Particular solutions in a notched quadrilateral

The vertices are A(0, 0), B(5, 1), C(3, 2) and D(1, 4), anticlockwise. Enclose the lowest eigenvalues of the continuum −∇² with hard walls.

Bounds are rounded outwards (lower ones down, upper ones up), and the relative error ε is rounded up.

In polar coordinates about a corner, with θ = 0 on the next side and continuous across the polygon, write [ν] = J_ν(1.69r) sin νθ. If ν is a multiple of 180°/angle, this vanishes on both adjacent sides. The sum u of the terms below solves −∇²u = 1.69²u exactly, and is fitted to be small on the walls. Every fit starts from an accurate finite-element estimate of the level.

corner | angle | terms | r, θ at (1.6, 1.6) | value there
A | 64.65° | 0.03[2.784] | 2.263, 33.7° | 0.0132
B | 37.87° | −0.01[4.752] | 3.453, 16.6° | −0.0037
C | 198.43° | 1.14[0.907] + 1.04[1.814] + 0.3[2.721] − 0.86[3.628] − 0.16[4.535] + 1.35[5.443] − 0.4[6.350] + 1.72[7.257] + 0.89[8.164] | 1.456, 60.9° | 1.0032
D | 59.04° | −0.03[3.049] + 0.02[6.098] | 2.474, 28.1° | −0.0127

side | u at its midpoint, corner by corner | proved bound on its size along the side
AB | 0.0032 − 0.0042 = −0.0010 | 0.0059
BC | −0.00340 + 0.00275 = −0.00065 | 0.0013
CD | 0.0002 + 0.0021 = 0.0023 | 0.0027
DA | −0.0016 + 0.0042 = 0.0026 | 0.0073

On the disc of radius 1.15 about (1.6, 1.6), the angular mean of u is 1.000 J₀(1.69r), whose square integrates to 1.000²π×1.15²(J₀² + J₁²), with J₀ = 0.257 and J₁ = 0.580 at the rim. So ‖u‖ ≥ 1.29. Then ε = (wall maximum)√area/‖u‖ ≤ 0.0073√8.5/1.29 ≤ 0.017, and Moler–Payne puts a level between 1.69²/(1 ± ε), in [2.808, 2.906]. It is λ₁, since finite elements prove λ₂ ≥ 6.25. Longer sums, with the wavenumber refitted, give:

terms | relative error ε | lower | upper | time
16 | 0.0018 | 2.859 | 2.870 | 0.2 s
24 | 0.00039 | 2.8633 | 2.8656 | 0.2 s
32 | 8.4×10⁻⁵ | 2.86420 | 2.86469 | 0.3 s
40 | 1.4×10⁻⁵ | 2.864402 | 2.864484 | 0.4 s
48 | 4.8×10⁻⁶ | 2.864429 | 2.864457 | 0.3 s

With one corner left out and all 32 terms placed at the others, ε is 0.034 without C (ν = 0.907), 7.7×10⁻⁵ without B (ν = 4.752), 5.0×10⁻⁵ without A (ν = 2.784) and 5.0×10⁻⁵ without D (ν = 3.049).

Higher levels are enclosed in the same way, and numbered by finite-element bounds on their neighbours.

level | the one before ≤ | the next ≥ | ε, 48 terms | enclosure
2 | 2.87 | 6.80 | 1.4×10⁻⁵ | 6.32687 to 6.32706
3 | 6.33 | 10.3 | 3.4×10⁻⁵ | 6.88068 to 6.88116
4 | 6.89 | 12.0 | 4.9×10⁻⁵ | 10.5273 to 10.5284